A Delsarte–Yudin test of 4 mutually unbiased bases in dimension 17 as a ground state of exp(−2r)/r on ℂP¹⁶

N = 68 pure states of a system with 17 levels act as classical particles. Unit vectors x and y have the distance r = √(1 − |⟨x,y⟩|²). The energy E sums exp(−2r)/r over all 2278 pairs, and E₀ is its minimum. The candidate is 4 of the 18 mutually unbiased bases that are known to exist here.

Bounds are rounded outwards (lower ones down, upper ones up). Unlike other decimals, differences from a bound (also as percentages) use its printed value.

A vector is orthogonal to the 16 others of its basis, and has squared overlap 1/17 with the 51 in other bases.

Write exp(−2r)/r as f(t), with t = |⟨x,y⟩|². The zonal polynomials of ℂP¹⁶ are P₁ = (17t − 1)/16, P₂ = (171t² − 36t + 1)/136, P₃ = (1330t³ − 570t² + 57t − 1)/816, … Decimals are calculated from unrounded values, and then rounded.
t | partners n | f | P₁ | P₂ | P₃
0 | 16 | 0.1353353 | −1/16 | 1/136 | −1/816
1/17 | 51 | 0.1480844 | 0 | −19/4913 | 200/250563
So E/N = ½ Σ n f = 4.858835. The candidate's structure factors S_k = 1 + Σ n P_k are S₁ = 0, S₂ = 266/289, S₃ = 15050/14739, so it's a 1-design. Any configuration's S_k are sums of squares, and for h = Σ c_k P_k,
2E/N = 68c₀ − h(1) + Σ n (f − h) + Σ_(k≥1) c_k S_k.
A bound needs h ≤ f and c₁, c₂, … ≥ 0.

Interpolating f at its own 0, 1/17, 1/17 gives Newton coefficients 0.1353353, 0.2167355, 0.2477968, and h = 0.1488466 + 0.2393666 P₁ + 0.1970782 P₂. It proves E₀/N ≥ 4.76813, and misses the candidate by (c₂S₂)/2 ≈ 0.0907.

With S₁ = 0 the 67 partners have the mean t = 3/67, so Jensen's inequality suggests a tangent there. At t = 3/67, f = 0.1448862 and f′ = 0.224082, so the tangent is h = 0.148034 + 0.2109007 P₁. The slack f − h = (t − 3/67)² f⁽²⁾(ξ)/2 is nonnegative, like every derivative of f. Hence E₀/N ≥ (68c₀ − h(1))/2 ≈ (68 × 0.148034 − 0.358935)/2, and
4.85368 ≤ E₀/N ≤ 4.85884.

These bounds differ by 0.00516, which is 3.9% of the 0.132 saved over random positions. Of the slack, 75.0% comes from t = 0 and 25.0% from t = 1/17. The candidate is not a ground state: numerical descent reaches a verified E/N ≤ 4.85384, which is below the candidate's E/N by 0.00500, or 97% of the gap. So 4.85368 ≤ E₀/N ≤ 4.85384.